The saturation field of the periodic Anderson model on the checkerboard lattice

Spin-½ electrons move on an infinite two-dimensional lattice with sites A and B in each cell. Each site i also has a second orbital, labelled i′. Each cell's bonds, with the far end's cell offset in brackets, are of two types:
  α (sides): A–B, A–B(1,0), B–A(0,1), A–B(1,−1)
  β (diagonals): A–A(1,0), B–B(0,1)
Each site has six bonds.

  H = −Σ_bonds t T_ij + Σ_sites [U₂ d_i′ − v T_ii′],

with T_ij = Σ_σ (c†_iσ c_jσ + h.c.), n_i = n_i↑ + n_i↓ and d_i = n_i↑ n_i↓. Here t = 1, U₂ = 6 and v = 0.75. There are n = 2 electrons per site, or 4 per cell. A field adds −ω times the total Sᶻ. What is the least ω = ω_c at which the state with all spins up is a ground state?

Bounds are rounded outwards (lower ones down, upper ones up), and Lanczos's values of Δ up. Percentages come from the printed bounds.

A lower bound on ω_c. The polarized state cannot hop, and is an eigenstate of H with energy 0 per site. If one flipped spin changes H by Δ, a dilute gas of them wins for ω < −Δ. Apply S⁻_A − S⁻_B, summed over the cells R with phase exp(ik·R) at k = (0, 0). Lanczos's recursion from this state has the diagonal elements 0, 27/137, ≈0.45212, ≈2.9386, ≈1.6683 and squared couplings 17.125, ≈24.269, ≈18.936, ≈37.063. Numbers marked ≈ are rounded from exact fractions, which the later steps use. Two vectors give Δ = 27/274 − √(729/75076 + 17.125) ≤ −4.0408, and further ones −6.2066, −6.8391 and −7.3205.
A larger basis has every configuration, up to translation, that H reaches in a few steps from a flip within one site. With 152 of them, the lowest Δ is about −7.178 at k = (0, 0), −7.135 at (0, π/2), −7.046 at (0, π), −7.143 at (π/3, π/3), −7.010 at (2π/3, 2π/3), −6.989 at (π, π/2) and −6.857 at (π, π). At k = (0, 0) the proved bounds are:
steps | configurations | ω_c is at least
1 | 44 | 5.3029
2 | 152 | 7.1783
3 | 328 | 7.6861
4 | 568 | 7.9079
5 | 872 | 8.0266
The flip can also fall apart. A hole at k = (0, 0) changes H by at most −2.2500, and a distant down electron at k = (0, 0) by at most −6.0466, so ω_c ≥ 8.2966, which is better.

An upper bound. Spread the terms of one cell of H − ωSᶻ − μ Σ (n_i + n_i′) over equivalent places in a cluster operator h, or in several (I, II, …). The whole is then a positive sum of symmetric copies of these, so if all spins up is lowest in each, it is an exact ground state. The table has the least ω for which this was proved, with each type of term's total shared equally and with the shares optimized. In equal sharing, each of several clusters counts once for every symmetric copy that it has per cell. All sites are equivalent. Sites are named by position, so B10 is site B of cell (1,0).
row | sites | bonds | equal weights | optimized | excess over 8.2966 | seconds
(a) | A00 B00; A00 A10 | 1α; 1β | 12.140 | 12.140 | 46% | 0.2
(b) | A01 B10 A11 | 2α 1β | 9.225 | 9.225 | 11% | 0.5
(c) | A01 B10 A11 B11 | 4α 2β | 8.298 | 8.298 | 0.017% | 6

Row (a), with sites numbered from 1 as listed, has bonds α 12 in I and β 12 in II. At ω = 12.15 and μ = 0.023, take
  h on I = −(T_11′ + T_22′)/2 − 4 T_12 + 8(d_1′ + d_2′)/2 − 0.031(n_1 + n_2)/2 − 0.031(n_1′ + n_2′)/2 − 16.2(Sᶻ_1 + Sᶻ_2)/2 − 16.2(Sᶻ_1′ + Sᶻ_2′)/2.
  h on II = −0.5(T_11′ + T_22′)/2 − 2 T_12 + 4(d_1′ + d_2′)/2 − 0.015(n_1 + n_2)/2 − 0.015(n_1′ + n_2′)/2 − 8.1(Sᶻ_1 + Sᶻ_2)/2 − 8.1(Sᶻ_1′ + Sᶻ_2′)/2.
All spins up has −16.262 and −8.13. With Sᶻ lower by ½, 1, 3/2, … the lowest levels exceed that by about 0.003, 0.007, 4.00, 8.10, 12.10, 16.21, 24.30, 32.40 on I; 0.002, 0.004, 2.00, 4.05, 6.05, 8.10, 12.15, 16.20 on II. So ω_c ≤ 12.15. The table's 12.140 has a separate certificate, not shown, with less rounded coefficients.

Row (b) has bonds α 12 23, β 13. At ω = 9.23 and μ = −1.434, take
  h = −(T_11′ + T_33′)/2 − 0.5 T_22′ − 4(T_12 + T_23)/2 − 2 T_13 + 8(d_1′ + d_3′)/2 + 4 d_2′ + 1.912(n_1 + n_3)/2 + 0.956 n_2 + 1.912(n_1′ + n_3′)/2 + 0.956 n_2′ − 12.307(Sᶻ_1 + Sᶻ_3)/2 − 6.153 Sᶻ_2 − 12.307(Sᶻ_1′ + Sᶻ_3′)/2 − 6.153 Sᶻ_2′.
All spins up has −12.724. The levels exceed that by about 0.002, 0.004, 0.006, 2.06, 4.28, 6.51, 10.44, 14.36, 18.47, 24.62, 30.77, 36.92. So ω_c ≤ 9.23. The table's 9.225 has a separate certificate.

Row (c) has bonds α 12 14 23 34, β 13 24. At ω = 8.3 and μ = −1.898, take
  h = −1.5(T_11′ + T_22′ + T_33′ + T_44′)/4 − 4(T_12 + T_14 + T_23 + T_34)/4 − 2(T_13 + T_24)/2 + 12(d_1′ + d_2′ + d_3′ + d_4′)/4 + 3.796(n_1 + n_2 + n_3 + n_4)/4 + 3.796(n_1′ + n_2′ + n_3′ + n_4′)/4 − 16.6(Sᶻ_1 + Sᶻ_2 + Sᶻ_3 + Sᶻ_4)/4 − 16.6(Sᶻ_1′ + Sᶻ_2′ + Sᶻ_3′ + Sᶻ_4′)/4.
All spins up has −9.008. The levels exceed that by about 0.0007, 0.001, 0.002, 0.002, 1.08, 2.32, 3.57, 4.81, 7.72, 10.62, 13.53, 16.60, 20.75, 24.90, 29.05, 33.20. So ω_c ≤ 8.3. The table's 8.298 has a separate certificate.

Result: 8.2966 ≤ ω_c ≤ 8.298. So no larger complex can lie more than 0.0014 per flip below the best of the trial states. The upper bound comes from the separate certificate for row (c).